Two-electron density-matrix bounds for iminoborane (HBNH) with B–N at 1.8 Å, (10e, 10o)

The model geometry is linear, with these bond lengths in Å: B–N 1.24; B–H1 1.18; N–H2 1.00. From there B–N is set to 1.8 Å, the pieces moving rigidly. H is the Coulomb Hamiltonian of 10 electrons in the 10 natural orbitals of a ¹A₁ CASSCF/def2-SVP solution, with 2 inner orbitals (2 a₁) kept full. This finite model is defined by its integrals in double precision, and its lower bounds say nothing about the continuum.

Orbitals (C2v labels; main atomic weights):
1 (a₁): σ(N–H2); N 2s 46%, H2 1s 30%
2 (a₁): σ(B–H1); H1 1s 43%, B 2s 30%
3 (a₁): σ(B–N); N 2p 43%, N 2s 20%, B 2p 20%
4 (b₁), 5 (b₂): π(B–N); N 2p 71%, B 2p 28%
6 (b₁), 7 (b₂): π*(B–N); B 2p 67%, N 2p 28%
8 (a₁): σ*(B–N); B 2s 41%, B 2p 21%, N 2s 18%
9 (a₁): σ*(N–H2); H2 1s 56%, N 2p 22%
10 (a₁): σ*(B–H1); H1 1s 44%, B 2p 34%

The determinant Φ with occupations |2222200000⟩ lies at −79.9737 hartree. E is H's lowest singlet eigenvalue, in millihartree (mEh) from there, and −E will be called the correlation energy. How closely does each positivity condition bound E, and what does it forbid?

Energy bounds are rounded outwards (lower ones down, upper ones up). The gaps and percentages that follow come from the printed numbers, and are rounded down where marked ≥.

⟨H⟩ is linear in the one- and two-electron density matrices (the moments), so its minimum under conditions that every state obeys is a lower bound, here certified in interval arithmetic. The minimizing moments are called the optimum. With annihilators a, occupations n = a†a and their total N, ⟨B†B⟩ ≥ 0 for any linear combination B of monomials aa (D), a†a† (Q) or a†a (G). For aaa (T1) or a†aa (T2), the three-electron terms cancel in ⟨B†B + BB†⟩ ≥ 0. The moments are spin-invariant, and obey the sum rules ⟨X(N − 10)⟩ = ⟨XS_z⟩ = 0 for X = 1 or a†a. So the 10 electrons form 15 singlet and 30 triplet pairs, as do the 10 holes. The 890 distinct moments fill blocks of these sizes.
operators | A₁ | A₂ | B₁ | B₂
D, Q, spin 0 | 27 | 4 | 12 | 12
D, Q, spin 1 | 17 | 4 | 12 | 12
G, spin 0 | 44 | 8 | 24 | 24
G, spin 1 | 44 | 8 | 24 | 24
T1, spin 1/2 | 118 | 48 | 82 | 82
T1, spin 3/2 | 32 | 24 | 32 | 32
T2, spin 1/2 | 360 | 144 | 248 | 248
T2, spin 3/2 | 150 | 72 | 114 | 114

H couples Φ by V = 238 mEh to a function with occupations |2221111000⟩ that lies Δ = 828 above it, so those two alone reach about Δ/2 − √(V² + Δ²/4) = −64. Full CI (5,180 ¹A₁ functions) gives a state Ψ with the leading weights |2222200000⟩ 0.839, |2221111000⟩ 0.029, |2220220000⟩ 0.027, |2222002000⟩ 0.027, |2211210100⟩ 0.014, |2212101100⟩ 0.014 and occupations 1.980, 1.977, 1.942, 1.877, 1.877, 0.122, 0.122, 0.068, 0.021, 0.016. Ψ proves E ≤ −212.42 and is numerically exact, so a lower bound's gap to that is its own slack. Among cheaper upper bounds, CISD (123 functions) gives −182, CISDT (583 functions) gives −187 and CISDTQ (1,791 functions) gives −209.2.

In the ladder, Pauli caps each spin orbital at one electron. An eigenvalue is the least value of a condition's mean square over B with coefficients of norm 1, and the last column has those below −10⁻⁵ of the next two conditions, at each optimum.
conditions | E ≥ | gap | gap over −E | seconds | eigenvalues
D | −9435 | 9222.58 | 4342% | 0.4 | Q −4.0, G −20
D+Pauli | −6130 | 5917.58 | 2786% | 0.6 | Q −1.0, G −7.4
DQ | −3502 | 3289.58 | 1549% | 0.6 | G −4.0, T1 −0.50
DG | −262.3 | 49.88 | 23% | 1 | Q −0.11, T1 −0.11
DQG | −245.8 | 33.38 | 16% | 1.1 | T1 −0.014, T2 −0.021
DQG+T1 | −228.85 | 16.43 | 7.7% | 2.6 | T2 −0.0088
DQG+T2 | −215.43 | 3.01 | 1.4% | 14 | T1 −0.00002
DQG+T1+T2 | −215.43 | 3.01 | 1.4% | 18 | –

D alone lets orbital 2 [σ(B–H1)] hold 4.92 electrons, and Pauli closes 36% of the D gap.

The D+Pauli optimum violates Q, for example on orbital 2 [σ(B–H1)]. For B = a†₂↑a†₂↓, B†B = (1−n₂↑)(1−n₂↓) = 1 − n₂↑ − n₂↓ + n₂↑n₂↓ has the mean 0.008 in Ψ, but −0.906 in that optimum. In all, Q closes 44% of the D+Pauli gap. Imposing this inequality alone gives E ≥ −5971, or 6.1% of the gain from Q.

The DQ optimum violates G, for example on orbitals 4 [π(B–N)] and 6 [π*(B–N)]. For B = a†₄↑a₆↑, B†B = (1−n₄↑)n₆↑ = n₆↑ − n₄↑n₆↑ has the mean 0.054 in Ψ, but −1.500 in that optimum. In all, G closes 99% of the DQ gap. Imposing this inequality alone gives E ≥ −3453, or 1.5% of the gain from G. All of G on these 2 orbitals gives E ≥ −3439, or 1.9% of that gain.

The DG optimum violates Q, for example on orbitals 4, 5 [π(B–N)]. Take B₁ = a†₄↑a†₄↓ and B₂ = a†₅↑a†₅↓.
rounded mean of | Ψ | DG
B₁†B₁ = (1−n₄↑)(1−n₄↓) = 1 − n₄↑ − n₄↓ + n₄↑n₄↓ | 0.035 | 0.027
B₂†B₂ = (1−n₅↑)(1−n₅↓) = 1 − n₅↑ − n₅↓ + n₅↑n₅↓ | 0.035 | 0.027
B₁†B₂ = a₄↓a₄↑a†₅↑a†₅↓ = a†₅↑a†₅↓a₄↓a₄↑ | 0.006 | −0.041
In the last column the cross term's size exceeds the Cauchy–Schwarz limit √(0.027×0.027) = 0.027. For B = B₁ + B₂, ⟨B†B⟩ = 0.027 + 0.027 − 2×0.041 = −0.028, against 0.082 in Ψ. In all, Q closes 33% of the DG gap. Imposing this 2×2 block alone gains next to nothing. All of Q on these 2 orbitals gains next to nothing.

The DQG optimum violates T1, for example on orbitals 2 [σ(B–H1)], 3 [σ(B–N)], 8 [σ*(B–N)] and 10 [σ*(B–H1)]. Take B₁ = a₁₀↑a₈↑a₃↑ and B₂ = a₁₀↑a₈↑a₂↑ (braces are anticommutators).
rounded mean of | Ψ | DQG
{B₁†, B₁} = n₃↑n₈↑n₁₀↑ + (1−n₃↑)(1−n₈↑)(1−n₁₀↑) = 1 − n₃↑ − n₈↑ − n₁₀↑ + n₃↑n₈↑ + n₃↑n₁₀↑ + n₈↑n₁₀↑ | 0.0057 | 0.0007
{B₂†, B₂} = n₂↑n₈↑n₁₀↑ + (1−n₂↑)(1−n₈↑)(1−n₁₀↑) | 0.0029 | 0.0005
{B₁†, B₂} = [n₈↑n₁₀↑ − (1−n₈↑)(1−n₁₀↑)]a†₃↑a₂↑ = −(1 − n₈↑ − n₁₀↑)a†₃↑a₂↑ | 0.0012 | 0.0034
In the last column the cross term's size exceeds the Cauchy–Schwarz limit √(0.0007×0.0005) = 0.0006. For B = B₁ − B₂, ⟨B†B + BB†⟩ = 0.0007 + 0.0005 − 2×0.0034 = −0.0056, against 0.0062 in Ψ. In all, T1 closes 51% of the DQG gap. Imposing this 2×2 block alone gives E ≥ −245.6, or 1.2% of the gain from T1. All of T1 on these 4 orbitals gives E ≥ −245.3, or 2.9% of that gain.

The DQG optimum violates T2, for example on orbitals 2 [σ(B–H1)], 5 [π(B–N)] and 6 [π*(B–N)]. Take B₁ = a†₅↑a₆↑a₂↑ and B₂ = a†₅↓a₆↓a₂↑.
rounded mean of | Ψ | DQG
{B₁†, B₁} = n₂↑(1−n₅↑)n₆↑ + (1−n₂↑)n₅↑(1−n₆↑) = n₅↑ − n₂↑n₅↑ + n₂↑n₆↑ − n₅↑n₆↑ | 0.0195 | 0.0081
{B₂†, B₂} = n₂↑(1−n₅↓)n₆↓ + (1−n₂↑)n₅↓(1−n₆↓) | 0.0197 | 0.0073
{B₁†, B₂} = −[n₂↑ + (1−n₂↑)]a†₅↓a†₆↑a₆↓a₅↑ = −a†₅↓a†₆↑a₆↓a₅↑ | −0.0049 | −0.0098
In the last column the cross term's size exceeds the Cauchy–Schwarz limit √(0.0081×0.0073) = 0.0077. For B = B₁ + B₂, ⟨B†B + BB†⟩ = 0.0081 + 0.0073 − 2×0.0098 = −0.0042, against 0.0294 in Ψ. In all, T2 closes 91% of the DQG gap. Imposing this 2×2 block alone gains next to nothing. All of T2 on these 3 orbitals gains next to nothing.

The DQG+T1 optimum violates T2, for example on orbitals 3 [σ(B–N)], 4, 5 [π(B–N)] and 6 [π*(B–N)]. Take B₁ = a†₅↓a₅↑a₄↑, B₂ = a†₆↓a₆↑a₄↑ and B₃ = a†₃↓a₄↑a₃↑.
rounded mean of | Ψ | DQG+T1
{B₁†, B₁} = n₄↑n₅↑(1−n₅↓) + (1−n₄↑)(1−n₅↑)n₅↓ = n₅↓ + n₄↑n₅↑ − n₄↑n₅↓ − n₅↑n₅↓ | 0.01597 | 0.01585
{B₂†, B₂} = n₄↑n₆↑(1−n₆↓) + (1−n₄↑)(1−n₆↑)n₆↓ | 0.01213 | 0.01345
{B₃†, B₃} = n₃↑(1−n₃↓)n₄↑ + (1−n₃↑)n₃↓(1−n₄↑) | 0.01258 | 0.01026
{B₁†, B₂} = [n₄↑ + (1−n₄↑)]a†₅↑a†₆↓a₆↑a₅↓ = a†₅↑a†₆↓a₆↑a₅↓ | 0.00491 | 0.00762
{B₁†, B₃} = −[n₄↑ + (1−n₄↑)]a†₃↓a†₅↑a₅↓a₃↑ = −a†₃↓a†₅↑a₅↓a₃↑ | 0.00626 | 0.00838
{B₂†, B₃} = −[n₄↑ + (1−n₄↑)]a†₃↓a†₆↑a₆↓a₃↑ = −a†₃↓a†₆↑a₆↓a₃↑ | −0.00247 | −0.00440
For B = B₁ − B₂ − B₃, the last column gives ⟨B†B + BB†⟩ = 0.01585 + 0.01345 + 0.01026 − 2×0.00762 − 2×0.00838 − 2×0.00440 = −0.00124, against 0.01340 in Ψ. In all, T2 closes 82% of the DQG+T1 gap. Imposing this 3×3 block alone gains next to nothing. All of T2 on these 4 orbitals gives E ≥ −228.83, or 0.1% of the gain from T2.

The optima's moments, here and above, are uncertified. In this selection, n with no arrow counts both spins, and S is an orbital's spin.
rounded mean of | Ψ | DQG+T1+T2 | DQG+T1 | DQG | DQ
n₁ | 1.980 | 1.979 | 1.977 | 1.971 | 1.000
n₂ | 1.977 | 1.976 | 1.970 | 1.966 | 1.000
n₃ | 1.942 | 1.939 | 1.934 | 1.932 | 1.000
n₄, n₅ | 1.877 | 1.870 | 1.858 | 1.852 | 1.000
n₆, n₇ | 0.122 | 0.128 | 0.137 | 0.144 | 1.000
n₈ | 0.068 | 0.071 | 0.085 | 0.086 | 1.000
n₉ | 0.021 | 0.022 | 0.025 | 0.030 | 1.000
n₁₀ | 0.016 | 0.016 | 0.017 | 0.023 | 1.000
a†₆↑a†₆↓a₄↓a₄↑ | −0.168 | −0.171 | −0.176 | −0.174 | −0.291
a†₈↑a†₈↓a₃↓a₃↑ | −0.086 | −0.089 | −0.100 | −0.091 | −0.218
a†₁₀↑a†₁₀↓a₂↓a₂↑ | −0.058 | −0.059 | −0.063 | −0.074 | −0.131
S₄·S₆ | −0.022 | −0.020 | −0.025 | −0.025 | 1.468
S₄·S₅ | −0.016 | −0.018 | −0.022 | −0.024 | 0.000

So −215.43 ≤ E ≤ −212.42. CISD provably holds at least 182/245.8 ≥ 74.0% of the correlation energy by DQG, and 182/215.43 ≥ 84.4% by DQG+T1+T2.